Barta and Temple with polynomials for a Coulomb-plus-quadratic potential in a ball

(a) A particle in the unit ball, with ψ = 0 on the boundary, has H = −∇² + V with V = 3/r + 8r² (ħ²/2m = 1). E₀ is its lowest energy. Enclose E₀.
(b) As in (a), with V = 4/r + 8r².
(c) As in (a), with V = 6/r + 8r².

Bounds are rounded outwards (lower ones down, upper ones up), the second level without V is rounded down, and energy variances are rounded up. Gaps and percentages come from the rounded numbers as printed.

(a) The ground state has no node, so work among radial states. Here ∇²ψ = ψ″ + 2ψ′/r, with weight r².

If ψ > 0 inside, Barta's inequality gives E₀ ≥ inf U, where U = Hψ/ψ.

For ψ = (1 − r)(1 + r/2) = 1 − r/2 − r²/2, Hψ = 4/r + 3/2 − 3r/2 + 8r² − 4r³ − 4r⁴, and
  r(1 − r)(2 + r)(U − 63/4) = 8 − 57r/2 + 51r²/4 + 127r³/4 − 8r⁴ − 8r⁵ = (r − 1/2)²[(1 − r)(25/4 + 24r + 8r²) + 779/32] + (125/32)(r − 3/10)² ≥ 0
so E₀ ≥ 63/4 = 15.75.

For ψ = (1 − r)(1 + 5r/2 − 2r²) = 1 + 3r/2 − 9r²/2 + 2r³, Hψ = 63/2 − 75r/2 + 14r² + 12r³ − 36r⁴ + 16r⁵, and
  (2 + 5r − 4r²)(U − 73/4) = 53/2 − 413r/4 + 89r² + 40r³ − 32r⁴ = (r − 1/2)²[(1 − r)(24 + 32r) + 81] + (1/4)(1 − r) ≥ 0
so E₀ ≥ 73/4 = 18.25.

Without V the second level of this sector is 4π² > 39. As
  r(V − 54/7) = 3 − 54r/7 + 8r³ = 8r(r − 1/2)² + 8(r − 17/28)² + 5/98 ≥ 0
H's second level is E₁ ≥ 39 + 54/7 > 46 = ρ. If E₁ ≥ ρ, then (H − E₀)(H − ρ) ≥ 0, so a state of mean energy η < ρ and variance σ² gives Temple's bounds η − σ²/(ρ − η) ≤ E₀ ≤ η.

For ψ = 1 + 2r − 11r²/2 + 5r³/2, (H − 19)ψ = −1/r + 20 − 169r/2 + 120r² − 63r³/2 − 44r⁴ + 20r⁵. Averaging over the normalized measure, ⟨rⁿ⟩ = 3/(n + 3). Then
  ‖ψ‖² = ⟨1 + 4r − 7r² − 17r³ + 161r⁴/4 − 55r⁵/2 + 25r⁶/4⟩ = 1 + 3 − 21/5 − 17/2 + 69/4 − 165/16 + 25/12 = 77/240
  (ψ, (H − 19)ψ) = ⟨−1/r + 18 − 39r − 323r²/2 + 2893r³/4 − 3913r⁴/4 + 1621r⁵/4 + 813r⁶/4 − 220r⁷ + 50r⁸⟩ = −3/2 + 18 − 117/4 − 969/10 + 2893/8 − 1677/4 + 4863/32 + 271/4 − 66 + 150/11 = 141/1760
  ‖(H − 19)ψ‖² = ⟨1/r² − 40/r + 569 − 3620r + 48013r²/4 − 21452r³ + 35847r⁴/2 + 676r⁵ − 51791r⁶/4 + 7572r⁷ + 676r⁸ − 1760r⁹ + 400r¹⁰⟩ = 3 − 60 + 569 − 2715 + 144039/20 − 10726 + 15363/2 + 507/2 − 51791/12 + 11358/5 + 2028/11 − 440 + 1200/13 = 1307/4290
so η = 19 + (141/1760)/(77/240) = 32609/1694 and σ² = (1307/4290)/(77/240) − (423/1694)² < 0.888. Thus E₀ ≥ 32609/1694 − 0.888/(46 − 32609/1694) > 19.216.

So 19.216 ≤ E₀ ≤ 19.250, a gap of 0.34% of the kinetic energy (10.0). Numerically (uncertified) E₀ ≈ 19.2441. On the same scale the lower bounds 15.750, 18.250 and 19.216 miss it by 35%, 9.9% and 0.28%, and the upper by 0.059%.

(b) For ψ = (1 − r)(1 + r) = 1 − r², Hψ = 4/r + 6 − 4r + 8r² − 8r⁴, and
  r(1 − r)(1 + r)(U − 143/8) = 4 − 95r/8 − 4r² + 207r³/8 − 8r⁵ = (r − 1/2)²[r(1 − r)(16 + 8r) + 31r/8 + 781/64] + (363/64)(r − 9/22)² ≥ 0
so E₀ ≥ 143/8 > 17.87.

For ψ = (1 − r)(1 + 5r/2 − 2r²) = 1 + 3r/2 − 9r²/2 + 2r³, Hψ = 1/r + 33 − 42r + 16r² + 12r³ − 36r⁴ + 16r⁵, and
  r(2 + 5r − 4r²)(U − 201/10) = 2 + 139r/5 − 233r²/2 + 482r³/5 + 40r⁴ − 32r⁵ = r(r − 11/20)²[(1 − r)(136/5 + 32r) + 2104/25] + (568/125)(r − 5/8)² + (9/40 − 129r/625) ≥ 0
so E₀ ≥ 201/10 = 20.1.

As
  r(V − 75/8) = 4 − 75r/8 + 8r³ = (r − 5/8)²(10 + 8r) + 3/32 ≥ 0
H's second level is E₁ ≥ 39 + 75/8 > 48 = ρ.

For ψ = 1 − r², (H − 22)ψ = 4/r − 16 − 4r + 30r² − 8r⁴. Averaging over the normalized measure, ⟨rⁿ⟩ = 3/(n + 3). Then
  ‖ψ‖² = ⟨1 − 2r² + r⁴⟩ = 1 − 6/5 + 3/7 = 8/35
  (ψ, (H − 22)ψ) = ⟨4/r − 16 − 8r + 46r² + 4r³ − 38r⁴ + 8r⁶⟩ = 6 − 16 − 6 + 138/5 + 2 − 114/7 + 8/3 = −2/105
  ‖(H − 22)ψ‖² = ⟨16/r² − 128/r + 224 + 368r − 944r² − 304r³ + 1156r⁴ + 64r⁵ − 480r⁶ + 64r⁸⟩ = 48 − 192 + 224 + 276 − 2832/5 − 152 + 3468/7 + 24 − 160 + 192/11 = 5576/385
so η = 22 + (−2/105)/(8/35) = 263/12 and σ² = (5576/385)/(8/35) − (1/12)² < 63.4. Thus E₀ ≥ 263/12 − 63.4/(48 − 263/12) > 19.48.

So 20.10 ≤ E₀ ≤ 21.92, a gap of 18% of the kinetic energy (10.2). Numerically (uncertified) E₀ ≈ 21.473. On the same scale the lower bounds 17.87, 20.10 and 19.48 miss it by 35%, 13% and 20%, and the upper by 4.4%.

(c) For ψ = (1 − r)(1 + 2r) = 1 + r − 2r², Hψ = 4/r + 18 − 12r + 8r² + 8r³ − 16r⁴, and
  r(1 − r)(1 + 2r)(U − 22) = 4 − 4r − 34r² + 52r³ + 8r⁴ − 16r⁵ = (r − 1/2)²[r(1 − r)(24 + 16r) + 24r + 16] ≥ 0
so E₀ ≥ 22.

For ψ = (1 − r)(1 + 4r − 3r²) = 1 + 3r − 7r² + 3r³, Hψ = 60 − 78r + 26r² + 24r³ − 56r⁴ + 24r⁵, and
  (1 + 4r − 3r²)(U − 24) = 36 − 114r + 80r² + 32r³ − 24r⁴ = (r − 5/8)²[(1 − r)(22 + 24r) + 559/8] + 57/512 + r/16 ≥ 0
so E₀ ≥ 24.

As
  r(V − 62/5) = 6 − 62r/5 + 8r³ = 8r(r − 2/3)² + (32/3)(r − 3/4)² + 2r/45 ≥ 0
H's second level is E₁ ≥ 39 + 62/5 > 51 = ρ.

For ψ = 1 + r − 2r², (H − 26)ψ = 4/r − 8 − 38r + 60r² + 8r³ − 16r⁴. Averaging over the normalized measure, ⟨rⁿ⟩ = 3/(n + 3). Then
  ‖ψ‖² = ⟨1 + 2r − 3r² − 4r³ + 4r⁴⟩ = 1 + 3/2 − 9/5 − 2 + 12/7 = 29/70
  (ψ, (H − 26)ψ) = ⟨4/r − 4 − 54r + 38r² + 144r³ − 128r⁴ − 32r⁵ + 32r⁶⟩ = 6 − 4 − 81/2 + 114/5 + 72 − 384/7 − 12 + 32/3 = 23/210
  ‖(H − 26)ψ‖² = ⟨16/r² − 64/r − 240 + 1088r + 548r² − 4816r³ + 3248r⁴ + 2176r⁵ − 1856r⁶ − 256r⁷ + 256r⁸⟩ = 48 − 96 − 240 + 816 + 1644/5 − 2408 + 1392 + 816 − 1856/3 − 384/5 + 768/11 = 1028/33
so η = 26 + (23/210)/(29/70) = 2285/87 and σ² = (1028/33)/(29/70) − (23/87)² < 75.2. Thus E₀ ≥ 2285/87 − 75.2/(51 − 2285/87) > 23.22.

So 24.00 ≤ E₀ ≤ 26.27, a gap of 21% of the kinetic energy (10.6). Numerically (uncertified) E₀ ≈ 25.745. On the same scale the lower bounds 22.00, 24.00 and 23.22 miss it by 35%, 16% and 24%, and the upper by 5.0%.